Temple's inequality for a well between two plateaus

(a) A particle on the line has H = −d²/dx² + V with V = 36 tanh⁴x − tanh²x + (1/2) tanh x (ħ²/2m = 1). E₀ is its lowest energy. Enclose E₀ from the mean and variance of H in simple states, with a proved bound on the next level.
(b) As in (a), with V = 36 tanh⁴x − 4 tanh²x + (1/2) tanh x.
(c) As in (a), with V = 36 tanh⁴x − 9 tanh²x + (1/2) tanh x.

Bounds are rounded outwards (lower ones down, upper ones up), and energy variances are rounded up. Gaps and percentages come from the rounded numbers as printed.

(a) Put t = tanh x ∈ (−1, 1), so that t′ = 1 − t² and V = 36t⁴ − t² + t/2, which tends to 69/2 on the left and 71/2 on the right.

Let E₁ be the bottom of the rest of the spectrum. The Rosen–Morse potential V₀ = 20t² has levels eₙ = 20 − (4 − n)² while 4 − n > 0, and a continuum from 20. Since
  V − V₀ + 27/8 = 36t⁴ − 21t² + t/2 + 27/8 = 36(t² − 3/10)² + (3/5)(t + 5/12)² + 37/1200 ≥ 0
min–max gives E₁ ≥ 11 − 27/8 = 61/8.

If E₁ ≥ ρ, then (H − E₀)(H − ρ) ≥ 0, so a state of mean energy η < ρ and variance σ² gives Temple's bounds η − σ²/(ρ − η) ≤ E₀ ≤ η. Take ρ = 61/8.

For ψ = φ = (sech x)^(7/2), (H − 7/2)ψ = (36t⁴ − 67t²/4 + t/2)φ. Averaging over the normalized φ², (n + 7)⟨tⁿ⁺¹⟩ = n⟨tⁿ⁻¹⟩, so ⟨t⟩ = 0, ⟨t²⟩ = 1/8, ⟨t³⟩ = 0, ⟨t⁴⟩ = 3/80, ⟨t⁵⟩ = 0, ⟨t⁶⟩ = 1/64 and ⟨t⁸⟩ = 1/128. Then
  (ψ, (H − 7/2)ψ) = ⟨36t⁴ − 67t²/4 + t/2⟩ = 27/20 − 67/32 = −119/160
  ‖(H − 7/2)ψ‖² = ⟨1296t⁸ − 1206t⁶ + 36t⁵ + 4489t⁴/16 − 67t³/4 + t²/4⟩ = 81/8 − 603/32 + 13467/1280 + 1/32 = 2347/1280
so η = 7/2 − 119/160 = 441/160 and σ² = 2347/1280 − (119/160)² < 1.29. Thus E₀ ≥ 441/160 − 1.29/(61/8 − 441/160) = 62103/24928 > 2.491.

So 2.491 ≤ E₀ ≤ 2.757, a gap of 9.5% of the zero-point energy (2.79). Numerically (uncertified) E₀ ≈ 2.7035. On the same scale the lower bound misses it by 7.6%, and the upper by 1.9%. With the numerical E₁ ≈ 9.193 for ρ, this state would give about 2.5558 (uncertified).

(b) Put t = tanh x ∈ (−1, 1), so that t′ = 1 − t² and V = 36t⁴ − 4t² + t/2, which tends to 63/2 on the left and 65/2 on the right.

The Rosen–Morse potential V₀ = 20t² has levels eₙ = 20 − (4 − n)² while 4 − n > 0, and a continuum from 20. Since
  V − V₀ + 13/3 = 36t⁴ − 24t² + t/2 + 13/3 = 36(t − 7/12)²(t + 7/12)² + (1/2)(t + 1/2)² + 23/576 ≥ 0
min–max gives E₁ ≥ 11 − 13/3 = 20/3.

Take ρ = 20/3.

For ψ = φ = (sech x)^(7/2), (H − 7/2)ψ = (36t⁴ − 79t²/4 + t/2)φ. Averaging over the normalized φ², (n + 7)⟨tⁿ⁺¹⟩ = n⟨tⁿ⁻¹⟩, so ⟨t⟩ = 0, ⟨t²⟩ = 1/8, ⟨t³⟩ = 0, ⟨t⁴⟩ = 3/80, ⟨t⁵⟩ = 0, ⟨t⁶⟩ = 1/64 and ⟨t⁸⟩ = 1/128. Then
  (ψ, (H − 7/2)ψ) = ⟨36t⁴ − 79t²/4 + t/2⟩ = 27/20 − 79/32 = −179/160
  ‖(H − 7/2)ψ‖² = ⟨1296t⁸ − 1422t⁶ + 36t⁵ + 6241t⁴/16 − 79t³/4 + t²/4⟩ = 81/8 − 711/32 + 18723/1280 + 1/32 = 3283/1280
so η = 7/2 − 179/160 = 381/160 and σ² = 3283/1280 − (179/160)² < 1.32. Thus E₀ ≥ 381/160 − 1.32/(20/3 − 381/160) = 62031/29920 > 2.073.

So 2.073 ≤ E₀ ≤ 2.382, a gap of 12% of the zero-point energy (2.56). Numerically (uncertified) E₀ ≈ 2.3272. On the same scale the lower bound misses it by 9.9%, and the upper by 2.1%. With the numerical E₁ ≈ 8.285 for ρ, this state would give about 2.1577 (uncertified).

(c) Put t = tanh x ∈ (−1, 1), so that t′ = 1 − t² and V = 36t⁴ − 9t² + t/2, which tends to 53/2 on the left and 55/2 on the right.

The Rosen–Morse potential V₀ = 154t²/9 has levels eₙ = 154/9 − (11/3 − n)² while 11/3 − n > 0, and a continuum from 154/9. Since
  V − V₀ + 31/6 = 36t⁴ − 235t²/9 + t/2 + 31/6 = 36(t² − 3/8)² + (8/9)(t + 9/32)² + 13/384 ≥ 0
min–max gives E₁ ≥ 10 − 31/6 = 29/6.

Take ρ = 29/6.

For ψ = φ = sech³x, (H − 3)ψ = (36t⁴ − 21t² + t/2)φ. Averaging over the normalized φ², (n + 6)⟨tⁿ⁺¹⟩ = n⟨tⁿ⁻¹⟩, so ⟨t⟩ = 0, ⟨t²⟩ = 1/7, ⟨t³⟩ = 0, ⟨t⁴⟩ = 1/21, ⟨t⁵⟩ = 0, ⟨t⁶⟩ = 5/231 and ⟨t⁸⟩ = 5/429. Then
  (ψ, (H − 3)ψ) = ⟨36t⁴ − 21t² + t/2⟩ = 12/7 − 3 = −9/7
  ‖(H − 3)ψ‖² = ⟨1296t⁸ − 1512t⁶ + 36t⁵ + 441t⁴ − 21t³ + t²/4⟩ = 2160/143 − 360/11 + 21 + 1/28 = 13667/4004
so η = 3 − 9/7 = 12/7 and σ² = 13667/4004 − (9/7)² < 1.77. Thus E₀ ≥ 12/7 − 1.77/(29/6 − 12/7) = 52581/45850 > 1.14.

So 1.14 ≤ E₀ ≤ 1.72, a gap of 24% of the zero-point energy (2.38). Numerically (uncertified) E₀ ≈ 1.634. On the same scale the lower bound misses it by 21%, and the upper by 3.6%. With the numerical E₁ ≈ 6.676 for ρ, this state would give about 1.358 (uncertified).